The ground-state spin of Ni₁₆ as a ring of 16 with second-neighbour bonds

All 16 sites are Ni²⁺ (s = 1). H = Σ J Sᵢ·Sⱼ over 32 bonds (model values, cm⁻¹):
J = 8 on the path 1–2–…–16, 1–3, 1–15, 1–16, 2–4, 2–16, 3–5, 4–6, 5–7, 6–8, 7–9, 8–10, 9–11, 10–12, 11–13, 12–14, 13–15, 14–16
Without diagonalizing, which total spin from 0 to 16 has the least energy E(S)? M is the total Sᶻ.

Bounds are rounded outwards (lower ones down, upper ones up). Differences and the percentage come from the printed bounds.

Lieb–Mattis fails on the loop 1–2–3–1, with its 3 antiferromagnetic bonds. A best collinear state turns 2, 3, 6, 7, 10, 11, 14, 15 down and frustrates 1–16, 2–3, 4–5, 6–7, 8–9, 10–11, 12–13, 14–15, for an energy −256 + 2×64 = −128 and |M| = 0. A matrix-product state certifies E(0) ≤ −193.2. Any sector with a lower bound above that is out.

Split H − 32M into solvable pieces and their symmetry images, whose minima add up to a lower bound. S(A) sums the spins on the sites A, and a ⊗ b → c gives the sizes of two spins and of their sum. M′ is a piece's own M:
  4 S₁·S₃ − 4M′ is least at 1 ⊗ 1 → 0: 4×(−2) − 4×0 = −8 [16 images]
  2 S(1,2,3)² − 8M′ is least at spin 1: 2×2 − 8×1 = −4 [16 images]
Bonds in several pieces get their full J: 2×4 = 8 on 1–2, 1–3 (and bonds equivalent by symmetry). The pieces' fields total 3×8 + 2×4 = 32 on every site. Subtract the squares' s(s+1) terms, 192. The sum is −16×8 − 16×4 − 192 = −384, so at M = S, E(S) ≥ −384 + 32S. That reaches −193.2 at S ≈ 5.96, and excludes S ≥ 6.

A moment bound minimizes ⟨H⟩ requiring only ⟨O†O⟩ ≥ 0 for spin polynomials O of a given degree (at degree 3, scalars and vectors on connected sites), and that S² acts as S(S+1) in the moments used. Optimality adds two facts about a sector's lowest state: ⟨[H, Sᵢ·Sⱼ×Sₖ]⟩ = 0, and ⟨[O, [H, O]]⟩ ≥ 0 for O = Σ c Sᵢ·Sⱼ. Certified bounds on E(S) (costs are for S = 0), with a dash where one wasn't run:
S | multiplets | degree 1 (8 moments, <0.1 s) ≥ | degree 2 (284, 0.2 s) ≥ | + optimality (284, 0.4 s) ≥ | + degree 3 (1324, 3 s) ≥ | trial ≤
0 | 227,475 | −278.99 | −202.02 | −200.68 | −196.37 | −193.20
1 | 625,992 | −275.90 | −198.93 | −197.57 | −193.58 | −188.17
2 | 877,320 | −269.72 | −192.41 | – | – | –
3 | 945,504 | −260.45 | −182.38 | – | – | –
4 | 854,880 | −248.09 | −168.88 | – | – | –
5 | 669,240 | −232.64 | −151.82 | – | – | –
The spins not listed are already excluded.

Degree 1 removes none; degree 2 removes S = 2 to 5; optimality removes none; degree 3 removes none. E(0) is enclosed to 3.17 cm⁻¹ (1.6% of 193.2). The bounds don't decide between S = 0 and 1. The trial energy for S = 1 is 5.03 cm⁻¹ above that for 0, and E(1) is enclosed to 5.41.

Uncertified, symmetrized ⟨Sᵢ·Sⱼ⟩ at S = 0 in the last relaxation (trial state in brackets), for one bond of each symmetry class: −0.36 (−0.35) on 1–2, −1.17 (−1.16) on 1–3.